Proving the ground-state spin of a dimer of σ-, π- and δ-bonded ions with two electrons as Hund's coupling varies

The cluster has eight orbitals and two electrons, with model parameters in eV:
- ion A: orbitals σ, π, π′ and δ at ε = 0; U = 1.5, J = 0.3
- ion B: orbitals σ, π, π′ and δ at ε = −1; U = 1.5, J = 0.3
Each atom has Σ εᵢnᵢ + U Σ nᵢ↑nᵢ↓, plus Kanamori's (U − 5J/2)nᵢnⱼ − 2J Sᵢ·Sⱼ + J(c†ᵢ↑c†ᵢ↓cⱼ↓cⱼ↑ + h.c.) for each pair of its orbitals. The hopping −t Σσ (c†ᵢσ cⱼσ + h.c.) has t = 0.4 for A(σ)–B(σ); t = 0.2 for A(π)–B(π) and A(π′)–B(π′); t = 0.05 for A(δ)–B(δ).

Let H(λ) be this Hamiltonian with J multiplied by λ. E(S) is the finite model's lowest energy with two electrons and total spin S. Which spin is lowest at each point of 0.2 ≤ λ ≤ 0.8?

Lower bounds are rounded down, intervals where the spin is proved are rounded inwards, and those that contain a crossing outwards. Percentages come from the printed intervals.

Values on a grid prove nothing in between, but each E is a minimum of functions linear in λ, and so is concave. It therefore lies above the chord through any two lower bounds, between their points, and below the straight line ⟨H(λ)⟩ of any one trial state, whose slope is that state's energy of the J terms per unit λ. The lower bounds below come from verified Cholesky factorizations (the numbers of multiplets are 36 for S = 0 and 28 for S = 1; 0.06 s in all), and the lines from the lowest state at each point, rounded upwards.

λ | E(0) ≥ | line above E(0) | E(1) ≥ | line above E(1)
0.2 | −1.4499 | −1.4438 − 0.0297λ | −1.3504 | −1.2935 − 0.2837λ
0.5 | −1.4635 | −1.4338 − 0.0592λ | −1.4526 | −1.2513 − 0.4023λ
0.53 | −1.4653 | −1.4326 − 0.0615λ | −1.4649 | −1.2446 − 0.4153λ
0.8 | −1.4846 | −1.4203 − 0.0802λ | −1.5931 | −1.1662 − 0.5334λ

The lines above E(0) from λ = 0.2 and 0.5 meet at λ ≈ 0.33898, at a height of −1.4539. The rival chord, under E(1), is at −1.3977 there and clears both ends too, so S = 0 on that whole interval. The points were chosen one at a time, each near the middle of a long stretch that was still open. Using every interval's chords and the lines from its two ends, they decide this much:

point added | proved | share of the range left open
0.2 and 0.8 | S = 0 on (0.2, 0.465); S = 1 on (0.573, 0.8) | 18%
0.5 | S = 0 on (0.2, 0.526); S = 1 on (0.534, 0.8) | 1.3%
0.53 | S = 0 on (0.2, 0.5307); S = 1 on (0.5318, 0.8) | 0.18%

The singlet and the triplet cross somewhere in 0.5307 ≤ λ ≤ 0.5318. At λ = 0.53 their lines' slopes are −0.0615 and −0.4153, so raising λ favours the triplet.